A particle in a polyiamond of 38 triangles

·· ·· ·· ·· ·· ▲A ·· ·· ·· ··
·· ·· ·· ▼B ▲C ▼D ▲E ▼F ·· ··
▼G ▲H ▼I ▲J ▼K ▲L ▼M ▲N ▼O ··
▲P ▼Q ▲R ▼S ▲T ▼U ▲V ▼W ▲X ··
·· ▲Y ▼Z ▲a ▼b ▲c ▼d ▲e ▼f ▲g
·· ▼h ▲i ▼j ▲k ·· ·· ▼l ·· ··

These equilateral triangles of side 1 are joined along their common edges. Bound the lowest eigenvalue λ₁ of the continuum −∇² with hard walls. Where is the particle?

Bounds are rounded outwards (lower ones down, upper ones up), and the tabulated levels μ are rounded down. Gaps come from the printed bounds.

The area is 19√3/2, so Faber–Krahn gives λ₁ ≥ 1.104. Along the three lattice directions, chord lengths ℓ are at most (5, 5, 5) in K, L, M and U; (5, 5, 4) in R, Z and a; (5, 5, 3) in C, D, E, J, N, S, T, V, W, b and d. Each chord costs at least π²/ℓ², |∇ψ|² is 2/3 of the three squared derivatives' sum, and no triangle, listed or not, has a smaller Σ1/ℓ² than the first, so λ₁ ≥ (2π²/3)(1/25 + 1/25 + 1/25) ≥ 0.7895.

Crouzeix–Raviart functions are linear on each triangle and match only at edge midpoints. Their lowest level μ obeys μu = 16u − 4s, where s sums u over the other edges of an edge's two triangles. By Collatz–Wielandt, the largest s/u for any positive u on the 45 inner edges bounds μ from below:

edge | u | s | s/u ≤
AD | 22 | 41 + 39 = 80 | 3.637
BC | 28 | 41 + 61 = 102 | 3.643
CD | 41 | 22 + 28 + 61 + 39 = 150 | 3.659
CK | 61 | 28 + 41 + 72 + 82 = 223 | 3.656
DE | 39 | 22 + 41 + 26 + 55 = 144 | 3.693
EF | 26 | 39 + 55 = 94 | 3.616
EM | 55 | 39 + 26 + 78 + 58 = 201 | 3.655
GH | 15 | 25 + 30 = 55 | 3.667
HI | 25 | 15 + 30 + 47 = 92 | 3.680
HQ | 30 | 15 + 25 + 22 + 48 = 110 | 3.667
IJ | 47 | 25 + 72 + 75 = 172 | 3.660
JK | 72 | 61 + 47 + 75 + 82 = 265 | 3.681
JS | 75 | 47 + 72 + 71 + 85 = 275 | 3.667
KL | 82 | 61 + 72 + 78 + 91 = 302 | 3.683
LM | 78 | 55 + 82 + 91 + 58 = 286 | 3.667
LU | 91 | 82 + 78 + 91 + 83 = 334 | 3.671
MN | 58 | 55 + 78 + 30 + 51 = 214 | 3.690
NO | 30 | 58 + 51 = 109 | 3.634
NW | 51 | 58 + 30 + 63 + 37 = 188 | 3.687
PQ | 22 | 30 + 48 = 78 | 3.546
QR | 48 | 30 + 22 + 71 + 54 = 177 | 3.688
RS | 71 | 75 + 48 + 54 + 85 = 262 | 3.691
RZ | 54 | 48 + 71 + 31 + 49 = 199 | 3.686
ST | 85 | 75 + 71 + 91 + 76 = 313 | 3.683
TU | 91 | 91 + 85 + 76 + 83 = 335 | 3.682
Tb | 76 | 85 + 91 + 57 + 47 = 280 | 3.685
UV | 83 | 91 + 91 + 63 + 61 = 306 | 3.687
VW | 63 | 51 + 83 + 61 + 37 = 232 | 3.683
Vd | 61 | 83 + 63 + 40 + 39 = 225 | 3.689
WX | 37 | 51 + 63 + 21 = 135 | 3.649
Xf | 21 | 37 + 25 + 13 = 75 | 3.572
YZ | 31 | 54 + 11 + 49 = 114 | 3.678
Yh | 11 | 31 + 8 = 39 | 3.546
Za | 49 | 54 + 31 + 57 + 38 = 180 | 3.674
ab | 57 | 76 + 49 + 38 + 47 = 210 | 3.685
aj | 38 | 49 + 57 + 17 + 15 = 138 | 3.632
bc | 47 | 76 + 57 + 40 = 173 | 3.681
cd | 40 | 61 + 47 + 39 = 147 | 3.675
de | 39 | 61 + 40 + 25 + 18 = 144 | 3.693
ef | 25 | 21 + 39 + 18 + 13 = 91 | 3.640
el | 18 | 39 + 25 = 64 | 3.556
fg | 13 | 21 + 25 = 46 | 3.539
hi | 8 | 11 + 17 = 28 | 3.500
ij | 17 | 38 + 8 + 15 = 61 | 3.589
jk | 15 | 38 + 17 = 55 | 3.667

So μ ≥ 16 − 4×48/13 = 16/13, from DE and de. Liu's bound 1/λ₁ ≤ 1/μ + (0.1893h)² allows for what such functions miss on triangles of side h. With h = 1 it gives λ₁ ≥ 1.178. From above, take a continuous piecewise linear ψ with these values on the lattice with h = 1/2, where dots lie on the wall:

                         ·
                       ·   ·
             ·   ·   ·   2   ·   ·   ·
               ·   2   5   5   2   ·
 ·   ·   ·   ·   ·   8  10   7   ·   ·   ·
   ·   2   4   7  11  14  13   9   3   ·
     ·   4   9  14  17  17  14   8   ·
   ·   2   7  13  17  18  16  12   6   ·
 ·   ·   ·   8  13  15  15  12   8   4   ·
       ·   4   8   9   9   8   6   4   1   ·
     ·   2   4   5   ·   ·   ·   2   ·   ·   ·
       ·   2   2   1   ·       ·   ·
         ·   ·   ·   ·   ·       ·

With Σψ² = 4646 and Σψψ′ = 12462 over neighbouring pairs, λ₁ ≤ 32(13938 − 12462)/(13938 + 12462) ≤ 1.790. On finer meshes, the same two methods give:

h | edges | μ | lower | upper | gap/upper | time
1/2 | 204 | 1.488 | 1.468 | 1.777 | 17% | 20 ms
1/4 | 864 | 1.5626 | 1.557 | 1.674 | 7.0% | 30 ms
1/8 | 3552 | 1.5926 | 1.591 | 1.637 | 2.8% | 0.1 s
1/16 | 14400 | 1.605 | 1.604 | 1.624 | 1.2% | 1.1 s (also bounding λ₂ to λ₅)

Given λ₂ ≥ 3.33 from the last mesh, Lehmann–Goerisch with 3889 quartic functions narrows this to 1.613832 ≤ λ₁ ≤ 1.613915.

From the largest down, the probabilities in the best trial state, and in brackets those of the Crouzeix–Raviart eigenvector at h = 1 (both uncertified), are U 12.0% (10.1%), T 11.1% (9.2%), L 9.6% (8.9%), S 8.7% (7.7%), V 7.6% (6.3%), K 5.9% (6.5%), b 5.4% (4.9%), J 5.3% (5.5%), M 4.5% (5.2%), R 4.0% (4.4%), W 3.5% (3.3%), d 3.4% (2.9%) and the other 26 together 19.0% (25.1%).